Casimir bounds for Fe₂Mn₂ as a square

Sites 1, 2 are Fe³⁺ (s = 5/2); sites 3, 4 are Mn³⁺ (s = 2). H = Σ J Sᵢ·Sⱼ over 4 bonds (model values, cm⁻¹):
J = 30 on 1–4, 2–3
J = 20 on 1–2
J = −4 on 3–4
Bound E₀, the lowest of its 900 energies, by splitting H into solvable pieces.

Bounds are rounded outwards (lower ones down, upper ones up). Gaps, the slack and its shares come from the printed numbers.

If H is a sum of pieces, E₀ is at least the sum of their lowest eigenvalues. S(A) sums the spins on the sites A, so S(A)² = Σ s(s+1) + 2Σ Sᵢ·Sⱼ. Two such spins of sizes a and b, coupled to c (written a ⊗ b → c), have S(A)·S(B) = [c(c+1) − a(a+1) − b(b+1)]/2. Images are under (1 2)(3 4).

Minimizing each bond, E₀ ≥ −20×(5/2)×(5/2 + 1) − 2×30×2×(5/2 + 1) − 4×2×2 = −611. That would need S₁·S(2,4) = −8.75 − 7 = −15.75, below its minimum −13.75.

A star is a site with some of its neighbours. A linear program shares the couplings among stars:
  10 S₁·S(2,4) ≥ −10×(5/2)×(9/2 + 1) = −137.5; likewise S₂·S(1,3)
  20 S₁·S₄ ≥ −20×2×(5/2 + 1) = −140; likewise S₂·S₃
  −4 S₃·S₄ ≥ −4×2×2 = −16
Pairs in several pieces get their full J: 2×10 = 20 on 1–2; 20 + 10 = 30 on 1–4 (and pairs equivalent by symmetry). So E₀ ≥ −2×137.5 − 2×140 − 16 = −571. Bicliques such as S(1,3)·S(2,4) gain nothing.

S(A)², S(B)² and S(A)·S(B) commute, so mixed pieces are solvable too, bonded or not:
  10 S₁·S(2,4) + S(2,4)² is least at 5/2 ⊗ 9/2 → 2: 10×(−13.75) + 24.75 = −112.75 [2 images]
  −2 S₃·S(1,4) + 10 S(1,4)² is least at 2 ⊗ 1/2 → 5/2: −2×1 + 10×0.75 = 5.5 [2 images]
Pairs in several pieces get their full J: 2×10 = 20 on 1–2; 2 − 2 = 0 on 1–3; 20 + 10 = 30 on 1–4; −2×2 = −4 on 3–4 (and pairs equivalent by symmetry). Subtract the squares' s(s+1) terms, 22×8.75 + 22×6 = 324.5. So E₀ ≥ −2×112.75 + 2×5.5 − 324.5 = −539.

Any state's mean energy bounds E₀ from above. A collinear state with 2, 4 down frustrates 3–4 and gives −2×150 − 125 + 16 = −409. In a coupled state Sᵢ acts as gᵢS(A) (projection theorem), with g = 1 at first. Joining A to B adds the energy K times the product S(A)·S(B), where K = Σ J gᵢgⱼ over the bonds between them:
  Align S(1,3) to 9/2: g = 4/9 for s = 2 and 5/9 for s = 5/2.
  Align S(2,4) to 9/2: g = 4/9 for s = 2 and 5/9 for s = 5/2.
  S(1,3) with S(2,4), 9/2 ⊗ 9/2 → 0: product (0 − 24.75 − 24.75)/2 = −24.75, K = 20×(5/9)×(5/9) + 2×30×(4/9)×(5/9) − 4×(4/9)×(4/9) = 1636/81, energy −4499/9.
So E₀ ≤ −4499/9, with S = 0.

method | certified E₀ | relative gap to −518.75
4 bonds | ≥ −611.00 | 18%
+ 4 stars | ≥ −571.00 | 10%
+ 1 biclique | ≥ −571.00 | 10%
4 pieces as above | ≥ −539.00 | 3.9%
SDP, ⟨O†O⟩ ≥ 0 for O linear in the spins (4 moments, <0.1 s) | ≥ −585.75 | 13%
SDP, O quadratic (17 moments, <0.1 s) | ≥ −519.38 | 0.12%
collinear | ≤ −409.00 | 21%
coupled | ≤ −499.88 | 3.6%
diagonalization (blocks ≤ 20, <0.1 s) | −518.76 to −518.75 | 0

Uncertified ⟨Sᵢ·Sⱼ⟩, averaged over images, in the ground state (coupled state in brackets): −6.41 (−7.64) on 1–2, −6.75 (−6.11) on 1–4, −3.66 (−4.89) on 3–4. The last split's slack, −518.75 + 539 = 20.25, divides among its pieces by how far their means in that state (from unrounded correlations) exceed their minima:
piece | mean | minimum | share with images
−2 S₃·S(1,4) + 10 S(1,4)² | 10.95 | 5.5 | 54%
10 S₁·S(2,4) + S(2,4)² | −108.07 | −112.75 | 46%

Diagonalization finds S = 0 for the ground state. It puts other total spins, led by 1, above −502.53, so at least 16.22 cm⁻¹ higher.